Anticommutators of three-fermion operators for the Hubbard model on a graph of six sites and eleven bonds

The number of electrons is free. H is the hopping below for each spin, plus U(n↑ − ½)(n↓ − ½) on each site. Enclose the lowest eigenvalue E₀ for
  (a) the hopping (−4c₁†c₂ − 4c₁†c₃ − c₂†c₃ − c₂†c₄ − c₂†c₅ − c₂†c₆ − c₃†c₄ − c₃†c₅ − c₃†c₆ − 4c₄†c₆ − 4c₅†c₆ + h.c.), with U = 8
  (b) the hopping (−4c₁†c₂ − 4c₁†c₃ − 4c₂†c₃ − c₂†c₄ − c₂†c₅ − c₂†c₆ − c₃†c₄ − c₃†c₅ − c₃†c₆ − 3c₄†c₆ − 3c₅†c₆ + h.c.), with U = 8
  (c) the hopping (−c₁†c₂ − c₁†c₃ − c₂†c₃ − 4c₂†c₄ − 4c₂†c₅ − c₂†c₆ − 4c₃†c₄ − 4c₃†c₅ − c₃†c₆ − 2c₄†c₆ − 2c₅†c₆ + h.c.), with U = 8

Bounds are rounded outwards (lower ones down, upper ones up). Percentages come from the rounded numbers as printed.

(a) For the annihilator χ of one site and spin, let ζ = 2n − 1 for the opposite spin there. Let η be (U/8)ζχ plus each neighbour's annihilator times a share of that bond's hopping. Then η†η + ηη† is the number r², the sum of the squared coefficients. With A = rχ + η and B = rχ − η, A†A + BB† = 2r(r + K), where K is the site's shares of the bonds plus half its interaction. So K ≥ −r. Take
  at c₁, η = ζc₁ − (5/2)c₂ − (5/2)c₃, r² = 1 + 25/4 + 25/4 = 27/2
  at c₂, η = ζc₂ − (3/2)c₁ − (1/2)c₃ − (1/2)c₄ − (1/2)c₅ − (1/2)c₆, r² = 1 + 9/4 + 1/4 + 1/4 + 1/4 + 1/4 = 17/4
  at c₃, η = ζc₃ − (3/2)c₁ − (1/2)c₂ − (1/2)c₄ − (1/2)c₅ − (1/2)c₆, r² = 1 + 9/4 + 1/4 + 1/4 + 1/4 + 1/4 = 17/4
  at c₄, η = ζc₄ − (1/2)c₂ − (1/2)c₃ − c₆, r² = 1 + 1/4 + 1/4 + 1 = 5/2
  at c₅, η = ζc₅ − (1/2)c₂ − (1/2)c₃ − c₆, r² = 1 + 1/4 + 1/4 + 1 = 5/2
  at c₆, η = ζc₆ − (1/2)c₂ − (1/2)c₃ − 3c₄ − 3c₅, r² = 1 + 1/4 + 1/4 + 9 + 9 = 39/2
Each bond's two shares add up to its hopping, so H is the sum of the K over sites and spins, and E₀ ≥ −2(3√6/2 + √17/2 + √17/2 + √10/2 + √10/2 + √78/2) = −3√6 − 2√10 − 2√17 − √78 ≥ −30.7510.

For an upper bound, use a product of dimers, between which hopping has mean 0. A dimer with hopping t and repulsions U and U′ has the ground-state energy −√(4t² + (U + U′)²/16), and a lone electron has −U/4. Take the dimers 1–3, 2–4 and 5–6. Then E₀ ≤ −√(64 + 16) − √(4 + 16) − √(64 + 16) = −10√5 ≤ −22.3606.

Hence −30.7510 ≤ E₀ ≤ −22.3606, a gap of 81% of the trial energy's depth below the level of separate atoms (at −12). Numerically (uncertified) E₀ ≈ −27.0463, so the upper bound has 56% of the slack.

(b) Take
  at c₁, η = ζc₁ − 2c₂ − 2c₃, r² = 1 + 4 + 4 = 9
  at c₂, η = ζc₂ − 2c₁ − 2c₃ − (1/2)c₄ − (1/2)c₅ − (1/2)c₆, r² = 1 + 4 + 4 + 1/4 + 1/4 + 1/4 = 39/4
  at c₃, η = ζc₃ − 2c₁ − 2c₂ − (1/2)c₄ − (1/2)c₅ − (1/2)c₆, r² = 1 + 4 + 4 + 1/4 + 1/4 + 1/4 = 39/4
  at c₄, η = ζc₄ − (1/2)c₂ − (1/2)c₃ − c₆, r² = 1 + 1/4 + 1/4 + 1 = 5/2
  at c₅, η = ζc₅ − (1/2)c₂ − (1/2)c₃ − c₆, r² = 1 + 1/4 + 1/4 + 1 = 5/2
  at c₆, η = ζc₆ − (1/2)c₂ − (1/2)c₃ − 2c₄ − 2c₅, r² = 1 + 1/4 + 1/4 + 4 + 4 = 19/2
So E₀ ≥ −2(3 + √39/2 + √39/2 + √10/2 + √10/2 + √38/2) = −6 − 2√10 − √38 − 2√39 ≥ −30.9790.

Take the dimers 1–3, 2–4 and 5–6. Then E₀ ≤ −√(64 + 16) − √(4 + 16) − √(36 + 16) = −6√5 − 2√13 ≤ −20.6275.

Hence −30.9790 ≤ E₀ ≤ −20.6275, a gap of 120% of the trial energy's depth below the level of separate atoms (at −12). Numerically E₀ ≈ −27.1239, so the upper bound has 63% of the slack.

(c) Take
  at c₁, η = ζc₁ − (1/2)c₂ − (1/2)c₃, r² = 1 + 1/4 + 1/4 = 3/2
  at c₂, η = ζc₂ − (1/2)c₁ − (1/2)c₃ − 2c₄ − 2c₅ − (1/2)c₆, r² = 1 + 1/4 + 1/4 + 4 + 4 + 1/4 = 39/4
  at c₃, η = ζc₃ − (1/2)c₁ − (1/2)c₂ − 2c₄ − 2c₅ − (1/2)c₆, r² = 1 + 1/4 + 1/4 + 4 + 4 + 1/4 = 39/4
  at c₄, η = ζc₄ − 2c₂ − 2c₃ − (3/2)c₆, r² = 1 + 4 + 4 + 9/4 = 45/4
  at c₅, η = ζc₅ − 2c₂ − 2c₃ − (3/2)c₆, r² = 1 + 4 + 4 + 9/4 = 45/4
  at c₆, η = ζc₆ − (1/2)c₂ − (1/2)c₃ − (1/2)c₄ − (1/2)c₅, r² = 1 + 1/4 + 1/4 + 1/4 + 1/4 = 2
So E₀ ≥ −2(√6/2 + √39/2 + √39/2 + 3√5/2 + 3√5/2 + √2) = −2√2 − 6√5 − √6 − 2√39 ≥ −31.1844.

Take the dimers 2–5 and 3–4, and one electron on each remaining site. Then E₀ ≤ −√(64 + 16) − √(64 + 16) − 2 − 2 = −4 − 8√5 ≤ −21.8885.

Hence −31.1844 ≤ E₀ ≤ −21.8885, a gap of 94% of the trial energy's depth below the level of separate atoms (at −12). Numerically E₀ ≈ −24.3857, so the lower bound has 73% of the slack.